Spin conditions in density-matrix bounds: MgP, (5e, 7o)

The bond length is set to 2.33 Å. H is the Coulomb Hamiltonian of 5 electrons in the 7 natural orbitals of a CASSCF/cc-pVDZ solution, averaged equally over ²A₂ and ⁴A₂, with 11 inner orbitals (7 a₁, 2 b₁, 2 b₂) kept full. This finite model is defined by its integrals in double precision, and its lower bounds say nothing about the continuum.

Orbitals (C2v labels; main atomic weights; outer means beyond the valence shells):
1 (a₁): σ on P; P 3p 55%, P 3s 36%
2 (a₁): σ on Mg; Mg 3s 66%, Mg 3p 22%
3 (b₁), 4 (b₂): P 3pπ
5 (a₁): outer P dσ
6 (b₁), 7 (b₂): outer P dπ

The determinant Φ with occupations |2102000⟩ and unpaired spins up lies at −540.2465 hartree. E is H's lowest doublet eigenvalue, in millihartree (mEh) from there, and −E will be called the correlation energy. How much does each way of imposing the spin tighten the lower bound, and can the bounds order the doublet and the quartet of this H?

Energy bounds are rounded outwards (lower ones down, upper ones up). The gaps and percentages that follow come from the printed numbers.

⟨H⟩ is linear in the one- and two-electron density matrices (the moments), so its minimum under conditions that every state obeys is a lower bound, here certified in interval arithmetic. The minimizing moments are called the optimum. With annihilators a, occupations n = a†a and their total N, ⟨B†B⟩ ≥ 0 for any linear combination B of monomials aa (D), a†a† (Q) or a†a (G). For aaa (T1) or a†aa (T2), the three-electron terms cancel in ⟨B†B + BB†⟩ ≥ 0. T2′ is ⟨B†B + CC†⟩ ≥ 0, where C is of type a†aa and B adds single annihilators to it.

Full CI (116 ²A₂ functions) gives a state Ψ with the leading weights |2111000⟩ 0.974, |1111100⟩ 0.0041, |0111200⟩ 0.0039, |0121010⟩ 0.0027, |0112001⟩ 0.0027, |0111020⟩ 0.0027 and occupations 1.960, 1.000, 0.999, 0.999, 0.018, 0.012, 0.012. By symmetry Φ has no weight in it, so the correlation energy here includes a change of configuration. Ψ proves E ≤ −90.671 and is numerically exact, so a lower bound's gap to that is its own slack. The lowest quartet (⁴A₂, led by |2111000⟩ 0.974, |0111200⟩ 0.0037) is at most −97.555 and the lowest sextet (⁶B₁, led by |1111001⟩ 0.987, |1101011⟩ 0.0065) is at most 378.3.

With only ⟨X(N − 5)⟩ = 0, for X = 1 or a†a, every spin is admitted, so the quartet caps the bound at −97.555. ⟨X(S_z − 1/2)⟩ = 0 admits every S ≥ 1/2, so the quartet caps that bound at −97.555. ⟨S²⟩ = 3/4 can also be put on spin-averaged moments. One can also fix ⟨S²⟩ together with any S_z of the doublet. In the top component, S_z = 1/2, which is Ψ's and has 3 ↑ and 2 ↓ electrons, ⟨S₋S₊⟩ = 3/4 − 1/2×3/2 = 0, so ⟨XS₊⟩ = 0 as well.

Lower bounds on E, with gaps over the correlation energy:
imposed | moments | DQG | DQG+T1 | DQG+T1+T2′ | seconds | ⟨S²⟩ at DQG
no spin | 209 | −106.23 (17%) | −103.40 (14%) | −97.90 (8.0%) | 0.06/0.1/0.6 | 3.45
S², averaged | 209 | −100.07 (10%) | −97.63 (7.7%) | −91.100 (0.47%) | 0.07/0.2/0.7 | 0.75
S_z = 1/2 alone | 503 | −104.71 (15%) | −101.93 (12%) | −97.82 (7.9%) | 0.3/0.4/3.1 | 3.49
S², S_z = 1/2, S₊ | 503 | −97.17 (7.2%) | −94.38 (4.1%) | −90.871 (0.22%) | 0.3/0.6/4.0 | 0.75

The top component closes 31% of the averaged DQG gap.

With S_z = 1/2 alone, the DQG optimum breaks ⟨XS₊⟩ = 0 for X = a†₃↓a₃↑.
term of XS₊ | Ψ | that optimum
a†₁↑a†₃↓a₃↑a₁↓ | −0.001 | 0.008
a†₂↑a†₃↓a₃↑a₂↓ | −0.330 | 0.277
n₃↓ − n₃↑n₃↓ | 0.166 | 0.332
a†₃↓a†₄↑a₄↓a₃↑ | 0.165 | 0.329
a†₃↓a†₅↑a₅↓a₃↑ | −0.001 | −0.002
a†₃↓a†₆↑a₆↓a₃↑ | 0.000 | −0.003
a†₃↓a†₇↑a₇↓a₃↑ | 0.001 | −0.001
sum | 0.000 | 0.940

Even in the top component, the DQG optimum violates T1, for example on orbitals 1 [σ on P], 2 [σ on Mg] and 5 [outer P dσ]. For B = a₅↓a₂↑a₁↑ (braces are anticommutators), {B†, B} = n₁↑n₂↑n₅↓ + (1−n₁↑)(1−n₂↑)(1−n₅↓) = 1 − n₁↑ − n₂↑ − n₅↓ + n₁↑n₂↑ + n₁↑n₅↓ + n₂↑n₅↓ has the mean 0.011 in Ψ, but −0.003 in that optimum. Alone, this inequality gives E ≥ −97.15, closing 0.3% of the gap.

There too, the DQG optimum violates T2, for example on orbitals 1 [σ on P], 2 [σ on Mg] and 3 [P 3pπ]. Take B₁ = a†₃↓a₂↓a₁↑ and B₂ = a†₃↑a₂↑a₁↑.
rounded mean of | Ψ | DQG
{B₁†, B₁} = n₁↑n₂↓(1−n₃↓) + (1−n₁↑)(1−n₂↓)n₃↓ = n₃↓ + n₁↑n₂↓ − n₁↑n₃↓ − n₂↓n₃↓ | 0.656 | 0.668
{B₂†, B₂} = n₁↑n₂↑(1−n₃↑) + (1−n₁↑)(1−n₂↑)n₃↑ | 0.176 | 0.148
{B₁†, B₂} = −[n₁↑ + (1−n₁↑)]a†₂↓a†₃↑a₃↓a₂↑ = −a†₂↓a†₃↑a₃↓a₂↑ | 0.330 | 0.324
In the last column the cross term's size exceeds the Cauchy–Schwarz limit √(0.668×0.148) = 0.314. For B = B₁ − 2B₂, ⟨B†B + BB†⟩ = 0.668 + 4×0.148 − 4×0.324 = −0.036, against 0.040 in Ψ. Alone, this 2×2 block gives E ≥ −97.14, closing 0.5% of the gap.

With averaged moments, the DQG optimum violates T1, for example on orbitals 3 [P 3pπ] and 6 [outer P dπ]. For B = a₆↑a₃↓a₃↑, {B†, B} = n₃↑n₃↓n₆↑ + (1−n₃↑)(1−n₃↓)(1−n₆↑) = 1 − n₃↑ − n₃↓ − n₆↑ + n₃↑n₃↓ + n₃↑n₆↑ + n₃↓n₆↑ has the mean 0.003 in the averaged Ψ, but −0.005 in that optimum.

The quartet is bounded with averaged moments and ⟨S²⟩ = 15/4. With the top component's bounds and the two trial energies, that encloses its height above the doublet.
conditions | quartet ≥ | at least | at most
DQG | −105.11 | −105.11 − (−90.671) = −14.439 | −97.555 − (−97.17) = −0.385
DQG+T1 | −102.36 | −102.36 − (−90.671) = −11.689 | −97.555 − (−94.38) = −3.175
DQG+T1+T2′ | −97.893 | −97.893 − (−90.671) = −7.222 | −97.555 − (−90.871) = −6.684
DQG proves that the quartet is the lower of the two in these orbitals, and the last rung pins the splitting to a width of 0.538, or 7.8% of the trial energies' difference.